Three different atoms in a one-dimensional trap

Atoms A, B and C of masses 1, 3 and 4 move on a continuous line, each in a harmonic trap with ħ = ω = 1. Pairs repel by gδ(x − x′), with g(AB) = 5, g(AC) = 5 and g(BC) = 5. E is the third level of odd parity of the internal motion, without the centre of mass's ½.

Bounds are rounded outwards (lower ones down, upper ones up). Gaps come from the printed numbers.

In mass-scaled coordinates this is a plane oscillator, where a pair of reduced mass μ makes a δ line of strength γ = g√μ: 5√(3/4) = 4.3301 for AB, 5√(4/5) = 4.4721 for AC and 5√(12/7) = 6.5465 for BC. Each ordering fills a wedge of angle φ, with cos²φ = (3/4) × (4/5)/1² = 3/5 (39.232°) for BAC, cos²φ = (3/4) × (12/7)/3² = 1/7 (67.792°) for ABC and cos²φ = (4/5) × (12/7)/4² = 3/35 (72.976°) for ACB. Free levels are 2, 2, 4, 4, 4, 4, 6, 6, …, and hard cores on all three pairs give 3 + 180°/72.976° in ACB, so 4 ≤ E ≤ 5.467.

Weinstein weakens each line by letting it act on only n Hermite modes. With G their free resolvent, each negative eigenvalue of 1/γ + G(ε) is a level lifted above ε. One mode for each line lifts this level by less than 0.01.

Rayleigh–Ritz with polynomials in each wedge's polar coordinates gives upper bounds. Gaps are relative to the shift from 4, about 0.855.
n | trial functions | lower | upper | gap | time
1 | hard cores | 4.00 | 5.47 | 172% | 0.10 s
2 | 18 | 4.85 | 5.21 | 42% | 80 ms
4 | 60 | 4.85454 | 4.85476 | 0.026% | 0.12 s
8 | 126 | 4.854616 | 4.854630 | 0.0016% | 0.18 s
16 | 270 | 4.8546271 | 4.8546294 | 0.00027% | 0.37 s
32 | 432 | 4.85462888 | 4.85462935 | 5.5×10⁻⁵% | 1.1 s
So 4.85462888 ≤ E ≤ 4.85462935. Eight modes give 4.214 without AB (whose trial ⟨V⟩ is 0.251), 4.094 without AC (whose trial ⟨V⟩ is 0.295) and 4.165 without BC (whose trial ⟨V⟩ is 0.0002).

The same methods enclose the other low levels of this symmetry.
level | free | bounds (lower at n = 8) | all cores hard
lowest | 2 | [3.177869, 3.177920] | 1 + 180°/72.976° ≈ 3.467 in ACB
second | 2 | [3.383156, 3.383210] | 1 + 180°/67.792° ≈ 3.655 in ABC
fourth | 4 | [5.12346, 5.12366] | 1 + 180°/39.232° ≈ 5.588 in BAC
fifth | 4 | [5.34399, 5.34422] | 3 + 180°/67.792° ≈ 5.655 in ABC
sixth | 4 | [5.576459, 5.576461] | 1 + 360°/72.976° ≈ 5.933 in ACB

Scaling all couplings:
g(AB), g(AC), g(BC) | lower at n = 16 | upper
0.5, 0.5, 0.5 | 4.0826579 | 4.0826580
2.5, 2.5, 2.5 | 4.4815344 | 4.4815361
10, 10, 10 | 5.1810899 | 5.1810920
50, 50, 50 | 5.431675 | 5.431720